63 electrons with spin and two valleys in a two-dimensional parabolic dot

N = 63 electrons with spin and two valleys have H = Σ½(pᵢ² + rᵢ²) + ΣV(rᵢⱼ) on ℝ², in oscillator units, with V = 0.5/r for each of 1953 pair distances r. E is the ground-state energy.

Bounds are rounded outwards (lower ones down, upper ones up), and the constants in the Onsager bound in the safe direction. Gaps come from the printed numbers.

Filling shells gives 4 × 1 + 8 × 2 + 12 × 3 + 16 × 4 + 20 × 5 + 3 × 6 = 238 for V = 0, of which 237 is internal. Keeping fractions x of the internal kinetic energy and y of the trap leaves 237√(xy).

Tangent: convexity in r² gives 1/r ≥ 3/(2 × 3.65) − r²/(2 × 3.65³). Over 1953 pairs that uses 63 × 0.5/3.65³ = 0.64779 of the trap, so E ≥ 1 + 237√0.35221 + 1464.75/3.65, at least 542.95.

Pairs: give them 0.1 of the kinetic energy and 0.69 of the trap, as 0.2p²/63 + 0.69r²/126 + 0.5/r each. Its levels are certified to be at least 0.2170 if even and 0.2173 if odd, and the Young diagram [4¹⁵,3] allows the most even pairs, (1953 − 372)/2 = 790.5. So E ≥ 1 + 237√(0.9 × 0.31) + 790.5 × 0.2170 + 1162.5 × 0.2173 ≥ 550.33. Giving them everything, as Hall and Post do, yields 521.91.

Onsager: centre a countercharge 63 on the centre of mass, ρ = 0, with surface density ∝ √(4.65² − ρ²). In the plane its potential is at least 47.25π(1 − ρ²/43.245)/4.65, and its self-energy is 1190.7π/4.65. Spreading each electron on a sphere of radius 4.65/√189 costs at most √189/4.65. As field energy is positive, ΣV + 0.73819 × ½Σρᵢ² ≥ 0.5 × (1206.675 − 186.260) up to rounding, so E ≥ 1 + 237√0.26181 + 510.207, at least 632.47.

From above, average the C(24, 3) determinants of least quanta at internal frequency Ω. By relative quanta q, with 1/r in units of √(πΩ/2):
q | pairs | ⟨1/r⟩ | product
0 | 207.634 | 1 | 207.634
1 | 439.545 | 1/2 | 219.773
2 | 271.928 | 1/2 | 135.964
3 | 399.028 | 3/8 | 149.636
4 | 194.682 | 3/8 | 73.006
5 | 235.109 | 5/16 | 73.472
6 | 92.799 | 5/16 | 29.000
7 | 84.028 | 35/128 | 22.976
8 | 21.651 | 35/128 | 5.920
9 | 6.420 | 63/256 | 1.580
10 | 0.176 | 63/256 | 0.043
The sum is 919.004, so the energy is 1 + 118.5(Ω + 1/Ω) + 575.900√Ω, and Ω = 0.47 gives E ≤ 703.64.

Relative to the shift 703.64 − 238, the gaps are 35% for the tangent, 33% for pairs and 15% for Onsager, so 632.47 ≤ E ≤ 703.64.

For other N:
N | free | tangent point | tangent bound | radius | Onsager | Ω | upper
31 | 84 | 2.95 | 171.46 | 3.8 | 188.42 | 0.52 | 218.31
62 | 232 | 3.6 | 528.77 | 4.65 | 615.22 | 0.47 | 685.01
64 | 244 | 3.65 | 557.34 | 4.7 | 649.82 | 0.47 | 722.44
126 | 672 | 4.45 | 1686.51 | 5.7 | 2053.81 | 0.43 | 2218.55